LiHe⁴⁺ at a bond length of 0.4: bounding the electron's mean position along the axis from both sides by a moment bootstrap

An electron moves around two fixed nuclei on the z axis: A, of charge 3, at z = −0.2, and B, of charge 2, at z = 0.2. Its distances are a from A and b from B. E is the ground-state energy. In atomic units, without the constant Coulomb energy between A and B,
  H = −∇²/2 + V, with V = −3/a − 2/b.
Take it as known from a trial state that E ≤ −9.21906. The trial state's other means are not bounds, however. The task is to bound the electron's mean position along the axis in the exact state, without a basis set.

Use the prolate spheroidal coordinates λ = 5(a + b)/2 and μ = 5(a − b)/2, and let p = λ² − μ², so that λ ≥ 1, −1 ≤ μ ≤ 1 and V = 5μ/p − 25λ/p. The lowest state is unique and has no nodes, so it is a function of λ and μ. With Δ = ∇²,
  |∇λ|² = 25(λ² − 1)/p, |∇μ|² = 25(1 − μ²)/p, ∇λ·∇μ = 0, Δλ = 50λ/p, Δμ = −50μ/p.
The quantity to bound is the mean of O = λμ/5. In the trial state, which comes from a large variational calculation, this mean is about −0.065 (computed).

Let ψ be the lowest state, ⟨X⟩ the mean of X with weight |ψ|², and g = ∇ ln ψ. For any function f, ⟨f(H − E)⟩ = 0, which after integrating by parts reads
  ⟨f|g|²/2 + f(V − E) − Δf/4⟩ = 0.
For any vector field Y, integrating by parts gives
  ⟨Y·g + div Y/2⟩ = 0,
where div(h∇v) = ∇h·∇v + hΔv. Here Y and ∇f must stay bounded near the charges, have no jumps, and grow at most like a power, so that no boundary term is left. The bootstrap keeps a few of these identities, forgets that they come from a wave function, and allows any probability distribution of the configuration and of g that satisfies them. The bound is the most extreme mean of any allowed distribution. An identity that this distribution already satisfies can't improve it alone. One that it violates may not either, if other distributions tie with it. To prove a bound, add the identities with multipliers, so that f and Y become sums. Completing the square in g gives
  ⟨f(V − E) − Δf/4 + div Y/2 − |Y|²/(2f)⟩ ≤ 0, provided that f ≥ 0.
As f ≥ 0, this stays true with E raised to −9.21906. Call the function in these brackets U. Then if O + U ≥ C everywhere, ⟨O⟩ ≥ C, and if O − U ≤ C everywhere, ⟨O⟩ ≤ C. “Proved” means that this was verified rigorously for all configurations by Bernstein subdivision. Proved bounds are rounded outwards. Limits are for ε → 0⁺, and a vanishing probability can still add to a mean that is large there. The distributions are rounded, so they meet even the kept identities only to within about 3% of their terms.

Each round scans a list of 26 simple identities for single additions, taking each f with its matching Y. It also looks for groups, by adding all the identities up to some degree and, if they gain, dropping the least useful in turn. It sets aside additions that gain too little, are numerically doubtful, or would bring more than 6 new identities or 14 in all. Of the rest it keeps the one with the largest estimate of ln(old gap/new gap)/(n + 1), even if another has a better bound. Here n is the number of identities added, and the gap is to the trial state's mean of O. Any other additions shown are picked afterwards, and only if their bounds are worse and don't nearly tie. The tests on the distributions also come afterwards, and play no part in the choice.

First the lower bound. Start with (1) and (2):
  (1) f = 1: ⟨|g|²⟩/2 + 5⟨μ/p⟩ − 25⟨λ/p⟩ − E = 0.
  (2) Y = ∇λ: ⟨∇λ·g⟩ + 25⟨λ/p⟩ = 0.
No bound is found with these alone, so the search first adds (3):
  (3) f = λ: ⟨λ|g|²⟩/2 − 25⟨λ/p⟩/2 − 25⟨λ²/p⟩ + 5⟨λμ/p⟩ − E⟨λ⟩ = 0.
With f = 0.022λ − 0.01 and Y = 0.03∇λ, ⟨O⟩ ≥ −0.81 is proved.

Round 1. Some of the candidate identities:
  (4) Y = λμ²∇λ: ⟨λμ²∇λ·g⟩ + 75⟨λ²μ²/p⟩/2 − 25⟨μ²/p⟩/2 = 0.
  (5) Y = λμ∇λ: ⟨λμ∇λ·g⟩ + 75⟨λ²μ/p⟩/2 − 25⟨μ/p⟩/2 = 0.
  (6) f = λμ²: ⟨λμ²|g|²⟩/2 − 25⟨λ/p⟩/2 + 25⟨λμ²/p⟩ − 25⟨λ²μ²/p⟩ + 5⟨λμ³/p⟩ − E⟨λμ²⟩ = 0.
  (7) f = μ: ⟨μ|g|²⟩/2 + 25⟨μ/p⟩/2 − 25⟨λμ/p⟩ + 5⟨μ²/p⟩ − E⟨μ⟩ = 0.
  (8) Y = μ∇λ: ⟨μ∇λ·g⟩ + 25⟨λμ/p⟩ = 0.
  (9) Y = ∇μ: ⟨∇μ·g⟩ − 25⟨μ/p⟩ = 0.
Adding identities to those kept so far would give (computed):
  (5): ⟨O⟩ ≥ −0.75
  (7) and (8): ⟨O⟩ ≥ −0.73
  (9): ⟨O⟩ ≥ −0.64
  (8): no gain (meaning under about 1% of what is left to gain)
  (4) and (6): ⟨O⟩ ≥ −0.31
Keep (4) and (6). Leaving one of them out would give, for example (computed):
  (4) alone: ⟨O⟩ ≥ −0.75
  (6) alone: ⟨O⟩ ≥ −0.48
With f = −0.005 + 0.007λ + 0.026λμ² and Y = (0.01 + 0.015λμ²)∇λ, ⟨O⟩ ≥ −0.32 is proved.
The allowed distribution with the smallest ⟨O⟩ is about this one (computed), which no wave function has:
  probability 0.59 at λ = 1.51, μ = −0.35 (0.23 from A), with g = −1.23∇λ
  probability 0.41 at λ = 4.04, μ = −0.74 (0.66 from A), with g = −0.534∇λ
  probability 0.21ε at λ = 1, μ = ε − 1 (at A), with g = −0.893∇λ

Round 2. Some of the candidate identities, tested on this distribution with E = −9.21906:
  (7) as above.
    Here the left side is −3.37 − 2.75 + 8.18 + 0.76 − 4.70 ≈ −1.88.
  (8) as above.
    Here the left side is 7.70 − 8.18 ≈ −0.48.
  (10) Y = μ∇μ: ⟨μ∇μ·g⟩ + 25⟨1/p⟩/2 − 75⟨μ²/p⟩/2 = 0.
    Here the left side is 0 + 5.06 − 5.73 ≈ −0.67.
  (11) Y = λ∇μ: ⟨λ∇μ·g⟩ − 25⟨λμ/p⟩ = 0.
    Here the left side is 0 + 8.18 ≈ 8.18.
  (5) as above.
    Here the left side is 21.6 − 23.9 + 2.7 ≈ 0.4.
  (9) as above.
    Here the left side is 0 + 5.50 ≈ 5.50.
  (12) Y = λ∇λ: ⟨λ∇λ·g⟩ + 75⟨λ²/p⟩/2 − 25⟨1/p⟩/2 = 0.
    Here the left side is −37.7 + 43.2 − 5.1 ≈ 0.4.
Adding identities to those kept so far would give (computed):
  (5): no gain
  (9): ⟨O⟩ ≥ −0.280
  (7), (8), (10), (11) and (12): ⟨O⟩ ≥ −0.162
  (8): no gain
Keep (7), (8), (10), (11) and (12). Leaving one of them out would give, for example (computed):
  (7), (8), (10) and (11) alone: ⟨O⟩ ≥ −0.215
  (7), (8), (10) and (12) alone: ⟨O⟩ ≥ −0.244
With f = 0.09 + 0.0387λ − 0.057μ + 0.004λμ² and Y = (0.098 + 0.03λ − 0.023μ − 0.005λμ²)∇λ + (0.025λ − 0.05μ)∇μ, ⟨O⟩ ≥ −0.166 is proved.
The allowed distribution with the smallest ⟨O⟩ is about this one (computed), which no wave function has:
  probability 0.7 at λ = 1.83, μ = −0.42 (0.28 from A), with g = −0.865∇λ − 0.359∇μ
  probability 0.22 at λ = 1.52, μ = 0.7 (0.16 from B), with g = −1.11∇λ − 0.027∇μ
  probability 0.08 at λ = 1.6, μ = −1 (on the axis, 0.12 from A), with g = −0.748∇λ − 0.418∇μ
  probability 0.55ε at λ = 1/ε + 1, μ = −0.66 (far away, on the side of A), with g = −0.688∇λ − 0.618∇μ

Round 3. Some of the candidate identities, tested on this distribution with E = −9.21906:
  (9) as above.
    Here the left side is −1.67 + 1.48 ≈ −0.19.
  (13) f = λ²: ⟨λ²|g|²⟩/2 + 25⟨1/p⟩/2 − 75⟨λ²/p⟩/2 − 25⟨λ³/p⟩ + 5⟨λ²μ/p⟩ − E⟨λ²⟩ = 0.
    Here the left side tends to +∞.
  (14) Y = λ²∇λ: ⟨λ²∇λ·g⟩ + 50⟨λ³/p⟩ − 25⟨λ/p⟩ = 0.
    Here the left side tends to −∞.
  (5) as above.
    Here the left side is 12.6 − 9.2 + 0.7 ≈ 4.1.
  (15) f = λμ: ⟨λμ|g|²⟩/2 + 5⟨λμ²/p⟩ − 25⟨λ²μ/p⟩ − E⟨λμ⟩ = 0.
    Here the left side is −4.40 + 1.22 + 6.15 − 7.33 ≈ −4.36.
Adding identities to those kept so far would give (computed):
  (9): ⟨O⟩ ≥ −0.158
  (13) and (14): ⟨O⟩ ≥ −0.129
  (5) and (15): ⟨O⟩ ≥ −0.113
Keep (5) and (15). Leaving one of them out would give, for example (computed):
  (5) alone: ⟨O⟩ ≥ −0.129
  (15) alone: ⟨O⟩ ≥ −0.119
With f = 0.105 + 0.0282λ − 0.017μ − 0.025λμ + 0.004λμ² and Y = (0.0974 + 0.024λ − 0.015μ − 0.013λμ + 0.001λμ²)∇λ + (0.03λ − 0.04μ)∇μ, ⟨O⟩ ≥ −0.116 is proved.
The allowed distribution with the smallest ⟨O⟩ is about this one (computed), which no wave function has:
  probability 0.65 at λ = 1.66, μ = −0.17 (0.30 from A), with g = −0.886∇λ − 0.349∇μ
  probability 0.22 at λ = 1.9, μ = −1 (on the axis, 0.18 from A), with g = −0.8∇λ − 0.42∇μ
  probability 0.13 at λ = 1.7, μ = 0.87 (0.17 from B), with g = −1.01∇λ − 0.15∇μ
  probability 0.43ε at λ = 1/ε + 1, μ = −0.44 (far away, on the side of A), with g = −0.748∇λ − 0.75∇μ
  probability 0.027ε at λ = 1/ε + 1, μ = 1 (far away, on the axis, on the side of B), with g = −1.67∇λ − 4.17∇μ

Round 4. Some of the candidate identities, tested on this distribution with E = −9.21906:
  (13) as above.
    Here the left side tends to +∞.
  (14) as above.
    Here the left side tends to −∞.
  (16) Y = λ²∇μ: ⟨λ²∇μ·g⟩ − 25⟨λ²μ/p⟩ = 0.
    Here the left side is −5.73 + 6.57 ≈ 0.84.
  (9) as above.
    Here the left side is −2.08 + 1.79 ≈ −0.29.
  (17) Y = μ²∇μ: ⟨μ²∇μ·g⟩ + 25⟨μ/p⟩ − 50⟨μ³/p⟩ = 0.
    Here the left side is −0.10 − 1.79 + 2.27 ≈ 0.38.
  (18) Y = λμ∇μ: ⟨λμ∇μ·g⟩ + 25⟨λ/p⟩/2 − 75⟨λμ²/p⟩/2 = 0.
    Here the left side is 0.49 + 8.24 − 9.38 ≈ −0.65.
Adding identities to those kept so far would give (computed):
  (13) and (14): ⟨O⟩ ≥ −0.089
  (16): ⟨O⟩ ≥ −0.112
  (9): ⟨O⟩ ≥ −0.108
  (17): no gain
  (18): ⟨O⟩ ≥ −0.112
Keep (13) and (14). With f = 0.213 + 0.014λ − 0.0345μ + 0.0006λ² − 0.029λμ − 0.0003λμ² and Y = (0.1676 + 0.02λ − 0.035μ − 0.0005λ² − 0.014λμ − 0.002λμ²)∇λ + (0.037λ − 0.07μ)∇μ, ⟨O⟩ ≥ −0.09 is proved.

Now the upper bound. Start with (1) and (2).
No bound is found with these alone, so the search first adds (3).
With f = 0.022λ − 0.007 and Y = 0.03∇λ, ⟨O⟩ ≤ 0.61 is proved.
The allowed distribution with the largest ⟨O⟩ is about this one (computed), which no wave function has:
  probability 0.9513 at λ = 1.63, μ = 1 (on the axis, 0.13 from B), with g = −1.04∇λ
  probability 0.048 at λ = 30, μ = 1 (on the axis, 5.8 from B), with g = −0.0459∇λ
  probability 0.0007 at λ = 1.02, μ = −1 (on the axis, 0.0040 from A), with g = −1.94∇λ

Round 1. Some of the candidate identities, tested on this distribution with E = −9.21906:
  (7) as above.
    Here the left side is 12.8 + 7.0 − 23.0 + 3.0 + 9.2 ≈ 9.0.
  (10) as above.
    Here the left side is 0 + 7.4 − 22.2 ≈ −14.8.
  (11) as above.
    Here the left side is 0 − 23.0 ≈ −23.0.
  (5) as above.
    Here the left side is −41.9 + 58.3 − 7.0 ≈ 9.4.
  (13) as above.
    Here the left side is 35 + 7 − 60 − 99 + 8 + 422 ≈ 313.
  (14) as above.
    Here the left side is −115 + 197 − 24 ≈ 58.
  (9) as above.
    Here the left side is 0 − 13.9 ≈ −13.9.
Adding identities to those kept so far would give (computed):
  (7) and (10): ⟨O⟩ ≤ 0.21
  (11): ⟨O⟩ ≤ 0.57
  (5): ⟨O⟩ ≤ 0.59
  (13) and (14): ⟨O⟩ ≤ 0.53
  (9): ⟨O⟩ ≤ 0.58
Keep (7) and (10). Leaving one of them out would give, for example (computed):
  (7) alone: ⟨O⟩ ≤ 0.54
  (10) alone: ⟨O⟩ ≤ 0.32
With f = 0.08 + 0.022λ + 0.03μ and Y = 0.1∇λ − 0.04μ∇μ, ⟨O⟩ ≤ 0.23 is proved.

Round 2. Adding identities to those kept so far would give (computed):
  (13) and (14): ⟨O⟩ ≤ 0.111
  (9): ⟨O⟩ ≤ 0.206
  (11): no gain
  (16): ⟨O⟩ ≤ 0.208
Keep (13) and (14). Leaving one of them out would give, for example (computed):
  (13) alone: ⟨O⟩ ≤ 0.135
With f = 0.121 − 0.011λ + 0.04μ + 0.008λ² and Y = (0.09 + 0.005λ²)∇λ − 0.04μ∇μ, ⟨O⟩ ≤ 0.118 is proved.
The allowed distribution with the largest ⟨O⟩ is about this one (computed), which no wave function has:
  probability 0.44 at λ = 1.21, μ = −0.36 (0.17 from A), with g = −0.927∇λ − 0.14∇μ
  probability 0.32 at λ = 3.75, μ = 1 (on the axis, 0.55 from B), with g = −0.69∇λ + 0.17∇μ
  probability 0.24 at λ = 1.94, μ = −1 (on the axis, 0.19 from A), with g = −1.21∇λ − 0.446∇μ

Round 3. Some of the candidate identities, tested on this distribution with E = −9.21906:
  (8) as above.
    Here the left side is 3.02 − 5.51 ≈ −2.49.
  (19) Y = λ²μ∇μ: ⟨λ²μ∇μ·g⟩ + 25⟨λ²/p⟩/2 − 75⟨λ²μ²/p⟩/2 = 0.
    Here the left side is 0.5 + 14.4 − 27.5 ≈ −12.6.
Adding identities to those kept so far would give (computed):
  (8): ⟨O⟩ ≤ 0.084
  (19): ⟨O⟩ ≤ 0.044
Keep (19). With f = 0.104 − 0.016λ + 0.042μ + 0.008λ² and Y = (0.066 + 0.005λ²)∇λ + (−0.012μ − 0.007λ²μ)∇μ, ⟨O⟩ ≤ 0.05 is proved.
The allowed distribution with the largest ⟨O⟩ is about this one (computed), which no wave function has:
  probability 0.26 at λ = 2.06, μ = 0.22 (0.37 from B), with g = −0.764∇λ + 0.08∇μ
  probability 0.22 at λ = 4.03, μ = 0.72 (0.66 from B), with g = −0.737∇λ + 0.453∇μ
  probability 0.22 at λ = 1.44, μ = −0.49 (0.19 from A), with g = −0.992∇λ − 0.17∇μ
  probability 0.2 at λ = 1.85, μ = −0.86 (0.20 from A), with g = −1.27∇λ − 0.471∇μ
  probability 0.1 at λ = 1, μ = −0.57 (between A and B, 0.086 from A), with g = −0.985∇λ − 0.15∇μ
  probability 0.046ε at λ = 1 + ε, μ = 1 (at B), with g = −0.514∇λ + 0.14∇μ

Round 4. Some of the candidate identities, tested on this distribution with E = −9.21906:
  (9) as above.
    Here the left side is −0.80 + 4.02 ≈ 3.22.
  (8) as above.
    Here the left side is 2.82 − 4.90 ≈ −2.08.
  (12) as above.
    Here the left side is −39.0 + 43.7 − 5.5 ≈ −0.8.
Adding identities to those kept so far would give (computed):
  (8) and (9): ⟨O⟩ ≤ 0.011
  (9): ⟨O⟩ ≤ 0.029
  (8): ⟨O⟩ ≤ 0.027
  (12): ⟨O⟩ ≤ 0.041
Keep (8) and (9). With f = 0.3427 − 0.034λ + 0.014μ + 0.011λ² and Y = (0.232 − 0.03μ + 0.006λ²)∇λ + (0.03 − 0.073μ − 0.004λ²μ)∇μ, ⟨O⟩ ≤ 0.014 is proved.

Together, −0.09 ≤ ⟨O⟩ ≤ 0.014.